Heat-bath dynamics of sequences of 4 letters with forbidden neighbours

Each site of an infinite chain holds one of a, b, c, d. There may be no string cb, cc, da, db or dd. All allowed configurations have equal weight. At rate 1 each site is redrawn given all the others. Bound the generator's gap Δ in equilibrium.

All bounds are rounded outwards (lower ones down, upper ones up). The percentage width comes from the printed bounds, as does the percentage after “at least”, which is rounded down.

Minus the generator is H = Σhᵢ, with projectors hᵢ = 1 − (conditional average over site i). In each context, with a dot for that site, the odds of a:b:c:d are
1:1:1:0 in a·a a·d b·a b·d
1:1:0:0 in a·b b·b
1:1:0:1 in a·c b·c
1:0:0:1 in c·c
Elsewhere its value is forced.
The moves connect all fillings of 3 or more sites, so only constants are invariant.

H² is H plus anticommutators, and only nearby ones can be negative. They obey {hᵢ,hⱼ} ≥ −c(hᵢ + hⱼ), with c the largest canonical correlation below 1 between the two sites, given the rest. The leading cases, one for each nonzero value:
context | joint weights | c²
a··a | [[1,1,1,0], [1,1,1,0], [1,0,0,0], [0,0,1,0]] | (9x − 1)(3x − 1) = 0, x = 1/3
a··b | [[1,1,0,0], [1,1,0,0], [1,0,0,0], [0,0,0,0]] | 1/6
a··c | [[1,1,0,1], [1,1,0,1], [1,0,0,1], [0,0,0,0]] | 1/9
So c ≤ 0.578: H² ≥ (1 − 2c)H has coefficient −0.156 and fails.

The transfer matrix on a, b, c, d is [[1,1,1,1], [1,1,1,1], [1,0,0,1], [0,0,1,0]]. From (x + 1)x(x² − 3x + 1) = 0 its top eigenvalue is (3 + √5)/2, with left vector (1, 0.6180, 1, 1) and right (1, 1, 0.4472, 0.1708). Unrounded, these give P(aa) = 0.171, P(ab) = 0.171, P(ac) = 0.076, P(ad) = 0.029, P(ba) = 0.106, P(bb) = 0.106, P(bc) = 0.047, P(bd) = 0.018, P(ca) = 0.171, P(cd) = 0.029, P(dc) = 0.076.

Upper bounds. A test function Σₓe^(ikx)uₓ gives Δ ≤ f/S, its Dirichlet form over its variance, per site. Below, [w] is 1 where the string w occurs and 0 elsewhere. For u = [c] − [d] at k = π, f sums probability × rate × |change|² over one direction of each move that contributes: a(c→a) 0.0764 × 1/3 × 1; a(c→b) 0.0764 × 1/3 × 1; a(d→a) 0.0292 × 1/3 × 1; a(d→b) 0.0292 × 1/3 × 1; b(c→a) 0.0472 × 1/3 × 1; b(c→b) 0.0472 × 1/3 × 1; b(d→a) 0.0180 × 1/3 × 1; b(d→b) 0.0180 × 1/3 × 1; c(d→a) 0.0292 × 1/2 × 1. S is the Fourier sum of the covariances at all distances, and both come from unrounded values. The best few distinct bounds from each length of string, with k the best multiple of π/2 or π/3 for each u:
u | mean | covariance at distance 0, 1, … | k | S | f | Δ ≤
[c] | 0.200 | 0.160, −0.0400, 0.0184 | π | 0.298 | 0.0824 | 0.277
[d] | 0.0764 | 0.0706, −0.00584, 0.00531 | π | 0.0981 | 0.0461 | 0.470
[a] − [c] | 0.247 | 0.586, −0.138, 0.0402 | π | 0.996 | 0.346 | 0.348
[c] − [d] | 0.124 | 0.261, −0.121, 0.0431 | π | 0.643 | 0.128 | 0.200
[ca] | 0.171 | 0.142, −0.0292, −0.00426 | π | 0.1926 | 0.08497 | 0.442
[dc] | 0.0764 | 0.0706, −0.00584, 0.00531 | π | 0.0981 | 0.0461 | 0.470
Optimizing u on 2, 3, 4, 5 sites (7, 18, 47, 123 parameters, 0.09 s) gives Δ ≤ 0.1815, 0.17855, 0.17832, 0.17830 at k = π.

Lower bounds. Let εₘ be the least nonzero level of m consecutive terms with the worst fixed boundary. Terms more than 1 apart commute, so their products are ≥ 0, and ‖h‖ ≤ 1. Squaring the block and adding its translates, as Knabe did, then gives Δ ≥ (mεₘ − 1)/(m − 1). Gosset and Mozgunov's weights j(m + 1 − j) on the terms give (35/32)(ε₅ − 1/7) at m = 5. A semidefinite program also finds a γ for which H² − γH splits into positive m-term pieces and positive distant products, so Δ ≥ γ.
m | largest matrix | εₘ ≥ | that boundary | Knabe | Gosset–Mozgunov | unknowns in the program | γ | seconds
2 | 8 | 0.4226 | a…a | none | none | 21 | 0.123 | 0.06
3 | 21 | 0.2324 | c…a | none | none | 205 | 0.1726 | 0.1
4 | 55 | 0.2322 | c…a | none | 0.0383 | 1564 | 0.17778 | 2
5 | 144 | 0.2112 | c…a | 0.014 | 0.0747 | – | not run | 0.07

So 0.17778 ≤ Δ ≤ 0.17830, a width of 0.29% of the upper bound. The level ε₅ exceeds Δ by at least 18%.